How much charge puts SN²²⁺'s 5gγ level at −625/72?

An electron in ℝ³ has H = −½Δ − λ(16/r_A + 7/r_B) in atomic units, with A and B fixed 1.2 apart. 5gγ is the lowest level with axial angular momentum 4. We enclose the coupling λ at which its energy is −625/72.

Bounds are rounded outwards (lower ones down, upper ones up), and the denominator ⟨P·WP⟩ is rounded down. Gaps come from the printed bounds.

Put ξ = (r_A+r_B)/1.2, η = (r_B−r_A)/1.2 and ψ = (x+iy)⁴e^(−2.5ξ)P(ξ,η), with AB along z. Times 2r_Ar_B, the equation becomes LP = λWP, with W = 27.6ξ + 10.8η ≥ 16.8 and
LP = −(ξ²−1)(P_ξξ − 5P_ξ) − 10ξ(P_ξ − 2.5P) − (1−η²)(P_ηη − 6.25P) + 10ηP_η.
L is symmetric for the weight [(ξ²−1)(1−η²)]⁴e^(−5ξ), under which ξ and η are independent, with ⟨ξ⟩ = 8359/3630, ⟨ξ²⟩ = 10174/1815, ⟨ξ³⟩ = 87331/6050, ⟨ξ⁴⟩ = 1784513/45375, ⟨η²⟩ = 1/11, ⟨η⁴⟩ = 3/143, ⟨η⁶⟩ = 1/143, ⟨η⁸⟩ = 7/2431 and ⟨η¹⁰⟩ = 63/46189.

λ is the lowest eigenvalue of this problem, and Temple's bound needs a floor ρ under the second. The values of 1/λ are the eigenvalues of the attraction relative to −½Δ + 625/72. For one charge Z they are (6/25)Z times 1/5 (once), 1/6, 1/7, …, from hydrogen's levels at m = 4. By Weyl's inequality, the sum's second is at most A's second plus B's first. So 1/λ₂ ≤ (96/25)(1/6) + (42/25)(1/5), and ρ = 125/122 will do. Adding the two top ones already gives λ ≥ 125/138.

L acts as
L(1) = 6.25 + 25ξ − 6.25η²,
L(η) = 16.25η + 25ξη − 6.25η³,
L(η²) = −2 + 28.25η² + 25ξη² − 6.25η⁴,
L(ξ) = −5 − 3.75ξ + 30ξ² − 6.25ξη²,
L(ξη³) = −6ξη − 5η³ + 32.25ξη³ + 30ξ²η³ − 6.25ξη⁵,
so P = 7 + ξ + 10η + 7η² + ξη³ has LP = 24.75 + 171.25ξ + 162.5η + 30ξ² + 244ξη + 154η² + 168.75ξη² − 67.5η³ + 32.25ξη³ − 43.75η⁴ + 30ξ²η³ − 6.25ξη⁵ and WP = 193.2ξ + 75.6η + 27.6ξ² + 286.8ξη + 108η² + 193.2ξη² + 75.6η³ + 27.6ξ²η³ + 10.8ξη⁴.
Then ⟨P·LP⟩/⟨P·WP⟩ ≈ 7200.91/7379.23, the mean, is between 0.9758 and 0.9759, so λ ≤ 0.9759. The residual f = LP − 0.98WP is
24.75 − 18.086ξ + 88.412η + 2.952ξ² − 37.064ξη + 48.16η² − 20.586ξη² − 141.588η³ + 32.25ξη³ − 43.75η⁴ + 2.952ξ²η³ − 10.584ξη⁴ − 6.25ξη⁵.
Averaged over η, f² is about 1134.1 − 1480.0ξ + 670.89ξ² − 122.51ξ³ + 8.7752ξ⁴, and its exact coefficients give ⟨f²⟩ ≤ 63.5. The variance is at most ⟨f²/W⟩/⟨P·WP⟩, and W ≥ 16.8 puts that under 63.5/(16.8×7379.23) ≤ 0.000513. Temple's bound, mean − variance/(ρ − mean), is λ ≥ 0.9758 − 0.000513/(125/122 − 0.9759) ≥ 0.965.

Goerisch's device recovers what W ≥ 16.8 wastes: for any polynomial w, ⟨f²/W⟩ ≤ 2⟨fw⟩ − ⟨Ww²⟩ + ⟨(f−Ww)²⟩/16.8. From 3.78 at w = 0, the best w of degrees (0,1) in ξ and η gives 2.65 (λ ≥ 0.9684), (1,2) gives 1.48 (λ ≥ 0.9716), (1,4) gives 1.09 (λ ≥ 0.9727), (2,6) gives 0.866 (λ ≥ 0.9733) and (4,8) gives 0.837 (λ ≥ 0.9734).

At w = 0, dropping any term but the 7 from 7 + ξ + 10η + 7η² + ξη³ leaves [0.641, 0.993] without 10η, [0.895, 0.979] without 7η², [0.942, 0.978] without ξ and [0.958, 0.977] without ξη³.

Lehmann's method maximizes Temple's bound over all P of given degrees in ξ and η, still with ρ = 125/122. The small w has the same degrees as P, and the large w, which the gap refers to, one more in ξ and two more in η. Each row raises whichever degree turns out to help more.
degrees | λ ≥ (small w) | λ ≥ (large w) | λ ≤ | gap/λ | time
(0,0) | 0.595 | 0.876 | 0.996 | 12% | 2 ms
(0,1) | 0.902 | 0.953 | 0.980 | 2.8% | 3 ms
(0,2) | 0.9489 | 0.9675 | 0.9769 | 0.96% | 4 ms
(1,2) | 0.9694 | 0.9734 | 0.9757 | 0.24% | 10 ms
(1,3) | 0.97441 | 0.97509 | 0.97547 | 0.039% | 20 ms
(2,3) | 0.97485 | 0.97525 | 0.97545 | 0.021% | 40 ms
(2,4) | 0.975369 | 0.975412 | 0.975435 | 0.0024% | 80 ms
(3,4) | 0.975400 | 0.975423 | 0.975434 | 0.0011% | 0.1 s
(3,5) | 0.9754289 | 0.9754317 | 0.9754334 | 0.00017% | 0.2 s

By scaling, charges 16 and 7 at the distance 1.2λ have the energy (−625/72)/λ². By the virial theorem, distance times energy falls as they part, so SN²²⁺ at 1.2 has 5gγ below (−625/72)/0.975434 ≤ −8.899.